A sum of squares for three coupled anharmonic coordinates

(a) A particle in three dimensions has H = −∇² + V with V = 2x⁴ + 9x²z² + y⁴/2 + 4y²z² + xy/4 + 2z² (ħ²/2m = 1). E₀ is its lowest energy. Enclose E₀ between a sum of squares and a Gaussian.
(b) As in (a), with V = 2x⁴ + 9x²z² + y⁴/2 + 4y²z² + xy/4 + 4z².
(c) As in (a), with V = 2x⁴ + 9x²z² + y⁴/2 + 4y²z² + xy/4 + 9z².

Bounds are rounded outwards (lower ones down, upper ones up). Gaps and percentages come from the rounded numbers as printed.

(a) For any real vector field W, H = ΣAᵢ†Aᵢ + U with Aᵢ = ∂ᵢ + Wᵢ and U = V + div W − |W|². So E₀ ≥ min U.

W = (x, y, z) has div W = 3 and |W|² = x² + y² + z², so
  U = 2x⁴ + 9x²z² + y⁴/2 + 4y²z² − x² + xy/4 − y² + z² + 3
    = 2(x² − y²/8 − 1/4)² + (15/32)(y² − 6/5)² + (1/2)(xy + 1/4)² + 9x²z² + 4y²z² + z² + 347/160
and E₀ ≥ 347/160 > 2.16.

W = (4x/3, 2y/3, 4z/3) has div W = 10/3 and |W|² = 16x²/9 + 4y²/9 + 16z²/9, so
  U = 2x⁴ + 9x²z² + y⁴/2 + 4y²z² − 16x²/9 + xy/4 − 4y²/9 + 2z²/9 + 10/3
    = 2(x² − y²/20 − 4/9)² + (99/200)(y² − 20/27)² + (1/5)(xy + 5/8)² + 9x²z² + 4y²z² + y²/5 + 2z²/9 + 497/192
and E₀ ≥ 497/192 > 2.58.

W = (6x/5, 4y/5, 7z/5) has div W = 17/5 and |W|² = 36x²/25 + 16y²/25 + 49z²/25, so
  U = 2x⁴ + 9x²z² + y⁴/2 + 4y²z² − 36x²/25 + xy/4 − 16y²/25 + z²/25 + 17/5
    = 2(x² − y²/16 − 77/200)² + (63/128)(y² − 446/525)² + (1/4)(xy + 1/2)² + 9x²z² + 4y²z² + x²/10 + y²/10 + z²/25 + 188009/70000
and E₀ ≥ 188009/70000 > 2.68.

Upper bound. Let ψ² be Gaussian with covariance C = [[α, κ, 0], [κ, β, 0], [0, 0, δ]] and mean 0, so that its kinetic energy is tr C⁻¹/4. Here ⟨V⟩ = 6α² + 9αδ + 3β²/2 + 4βδ + κ/4 + 2δ. With α = 1/5, β = 2/5, δ = 1/5 and κ = 0, E₀ ≤ (5/4 + 5/8 + 5/4) + (6/25 + 9/25 + 6/25 + 8/25 + 2/5) = 937/200 < 4.69.

So 2.68 ≤ E₀ ≤ 4.69, a gap of 44% of the zero-point energy (4.57). Numerically (uncertified) E₀ ≈ 4.567. On the same scale the lower bounds 2.16, 2.58 and 2.68 miss it by 53%, 43% and 41%, and the upper by 2.7%.

(b) W = (x, y, z) has div W = 3 and |W|² = x² + y² + z², so
  U = 2x⁴ + 9x²z² + y⁴/2 + 4y²z² − x² + xy/4 − y² + 3z² + 3
    = 2(x² − y²/8 − 1/4)² + (15/32)(y² − 6/5)² + (1/2)(xy + 1/4)² + 9x²z² + 4y²z² + 3z² + 347/160
and E₀ ≥ 347/160 > 2.16.

W = (4x/3, 2y/3, 2z) has div W = 4 and |W|² = 16x²/9 + 4y²/9 + 4z², so
  U = 2x⁴ + 9x²z² + y⁴/2 + 4y²z² − 16x²/9 + xy/4 − 4y²/9 + 4
    = 2(x² − y²/20 − 4/9)² + (99/200)(y² − 20/27)² + (1/5)(xy + 5/8)² + 9x²z² + 4y²z² + y²/5 + 625/192
and E₀ ≥ 625/192 > 3.25.

W = (5x/4, 3y/4, 2z) has div W = 4 and |W|² = 25x²/16 + 9y²/16 + 4z², so
  U = 2x⁴ + 9x²z² + y⁴/2 + 4y²z² − 25x²/16 + xy/4 − 9y²/16 + 4
    = 2(x² − y²/8 − 25/64)² + (15/32)(y² − 97/120)² + (1/2)(xy + 1/4)² + 9x²z² + 4y²z² + 3223/960
and E₀ ≥ 3223/960 > 3.35.

Upper bound. Here ⟨V⟩ = 6α² + 9αδ + 3β²/2 + 4βδ + κ/4 + 4δ. With α = 1/4, β = 1/3, δ = 1/6 and κ = −1/150, E₀ ≤ (1875/1874 + 5625/7496 + 3/2) + (3/8 + 3/8 + 1/6 + 2/9 − 1/600 + 2/3) < 5.06.

So 3.35 ≤ E₀ ≤ 5.06, a gap of 34% of the zero-point energy (4.98). Numerically (uncertified) E₀ ≈ 4.972. On the same scale the lower bounds 2.16, 3.25 and 3.35 miss it by 56%, 35% and 33%, and the upper by 1.8%.

(c) W = (x, y, z) has div W = 3 and |W|² = x² + y² + z², so
  U = 2x⁴ + 9x²z² + y⁴/2 + 4y²z² − x² + xy/4 − y² + 8z² + 3
    = 2(x² − y²/8 − 1/4)² + (15/32)(y² − 6/5)² + (1/2)(xy + 1/4)² + 9x²z² + 4y²z² + 8z² + 347/160
and E₀ ≥ 347/160 > 2.16.

W = (4x/3, 2y/3, 3z) has div W = 5 and |W|² = 16x²/9 + 4y²/9 + 9z², so
  U = 2x⁴ + 9x²z² + y⁴/2 + 4y²z² − 16x²/9 + xy/4 − 4y²/9 + 5
    = 2(x² − y²/20 − 4/9)² + (99/200)(y² − 20/27)² + (1/5)(xy + 5/8)² + 9x²z² + 4y²z² + y²/5 + 817/192
and E₀ ≥ 817/192 > 4.25.

W = (5x/4 + y/20, x/20 + 3y/4, 3z) has div W = 5 and |W|² = 313x²/200 + xy/5 + 113y²/200 + 9z², so
  U = 2x⁴ + 9x²z² + y⁴/2 + 4y²z² − 313x²/200 + xy/20 − 113y²/200 + 5
    = 2(x² − y²/16 − 313/800)² + (63/128)(y² − 101/150)² + (1/4)(xy + 1/10)² + 9x²z² + 4y²z² + 22341/5000
and E₀ ≥ 22341/5000 > 4.46.

Upper bound. Here ⟨V⟩ = 6α² + 9αδ + 3β²/2 + 4βδ + κ/4 + 9δ. With α = 1/4, β = 1/3, δ = 1/8 and κ = −1/150, E₀ ≤ (1875/1874 + 5625/7496 + 2) + (3/8 + 9/32 + 1/6 + 1/6 − 1/600 + 9/8) < 5.87.

So 4.46 ≤ E₀ ≤ 5.87, a gap of 24% of the zero-point energy (5.78). Numerically (uncertified) E₀ ≈ 5.775. On the same scale the lower bounds 2.16, 4.25 and 4.46 miss it by 63%, 26% and 23%, and the upper by 1.6%.